The scattering length of the potential sech(r) in the s wave, bounded by its Born series

In the continuum in three dimensions, H = −∇² + g v(r) (ħ = 1, mass ½), with v(r) = sech(r). At zero energy and ℓ = 0 the radial function R approaches 1 − a/r. How tightly do N Born terms confine a at g = 20 and g = −0.46, and what changes with ℓ = 1?

Bounds are rounded outwards (lower ones down, upper ones up), as is the limit on the eigenvalues x, but coefficients in formulas go to the nearest. Percentages, except shares of μ, come from the printed numbers.

In the Born series a = m₀g − m₁g² + m₂g³ − …, each order inserts v and the zero-energy Green function 1/max(r, s) once more. Piecewise Taylor polynomials enclose these nested integrals in 0.4 s:

m₀ = ∫ r² v dr ≈ 3.875785
m₁ ≈ 4.575907, m₂ ≈ 5.855019, m₃ ≈ 7.572425, m₄ ≈ 9.810569, m₅ ≈ 12.71401, m₆ ≈ 16.47759

These are moments of a positive measure μ on the eigenvalues x of the Birman–Schwinger kernel K = √v (−∇²)⁻¹ √v, and a = ∫ g dμ/(1 + gx). Here Tr K ≈ 1.8319 and Tr K² ≈ 1.7459, which exceeds each x², so 0 < x < 1/0.75. For g > −0.75, Jensen's inequality for dμ shows that 3.87578g/(1 + 1.18064g) is below a for repulsion and above it for attraction. For x dμ it gives a ≤ 3.87578g − 4.57591g²/(1 + 1.27953g). For (1 − 0.75x)dμ, whose mean is (m₁ − 0.75m₂)/(m₀ − 0.75m₁) ≈ 0.416000, it gives a ≥ 0.645137g/(1 + 0.416000g) + 3.23065g/(1 + 4g/3). With m₀m₂ − m₁² ≈ 1.7539, m₀m₃ − m₁m₂ ≈ 2.5571 and m₁m₃ − m₂² ≈ 0.36947, the two-point Gauss rule sharpens the first formula to (3.87578g + 1.07484g²)/(1 + 1.45796g + 0.210662g²). Decimals are shown rounded, while these formulas, the Born sums and the bounds use unrounded ones. The tables use such rules for N moments, fixing nodes at the ends of the range as needed (Radau, Lobatto), and gaps are relative to a as found by direct integration.

At g = 20 the series diverges, its radius being below m₀/m₁ ≈ 0.8470:
N | Born sum | lower | upper | gap
1 | 77.52 | 2.80 | 77.6 | 1540%
2 | −1753 | 3.14 | 11.36 | 170%
3 | 45090 | 3.71 | 8.69 | 103%
4 | −1167000 | 4.43 | 7.81 | 70%
5 | 3.023×10⁷ | 4.46 | 5.18 | 15%
6 | −7.835×10⁸ | 4.789 | 5.15 | 7.5%
7 | 2.031×10¹⁰ | 4.792 | 4.868 | 1.6%
Direct integration (uncertified) gives 4.843, so the upper bound has 88% of the slack at N = 4.

At g = −0.46 the sector has no bound state, since 0.46 < 0.75:
N | Born sum | lower | upper | gap
1 | −1.783 | −4.62 | −1.78 | 68%
2 | −2.751 | −4.29 | −3.90 | 9.4%
3 | −3.321 | −4.211 | −4.136 | 1.8%
4 | −3.660 | −4.177 | −4.15985 | 0.41%
5 | −3.862 | −4.16122 | −4.160408 | 0.020%
6 | −3.983 | −4.160454 | −4.16042639 | 0.00066%
Direct integration (uncertified) gives −4.16042662, so the four-term sum misses by 12% and the Gauss rule by 0.014%.

With ℓ = 1, R approaches r − a/r²:
m₀ = ∫ r⁴ v dr/3 ≈ 15.93853
m₁ ≈ 2.281007, m₂ ≈ 0.5196671, m₃ ≈ 0.1328778
Now Tr K ≈ 0.61064 and Tr K² ≈ 0.090825, so 0 < x < 1/3.3. For g > −3.3, 10.8127g/(1 + 0.0673037g) + 5.12579g/(1 + 10g/33) ≤ a ≤ 15.9385g − 2.28101g²/(1 + 0.227824g). At g = 20 that is 106 ≤ a ≤ 155, around the integrated 125.3, a gap of 39% instead of 103%. The Gauss rule (15.9385g + 2.54502g²)/(1 + 0.302790g + 0.0107286g²) gives a ≥ 117.8. Numerically, the largest x is 1/3.689 instead of 1/0.7716, and its share of μ 40% instead of 90%.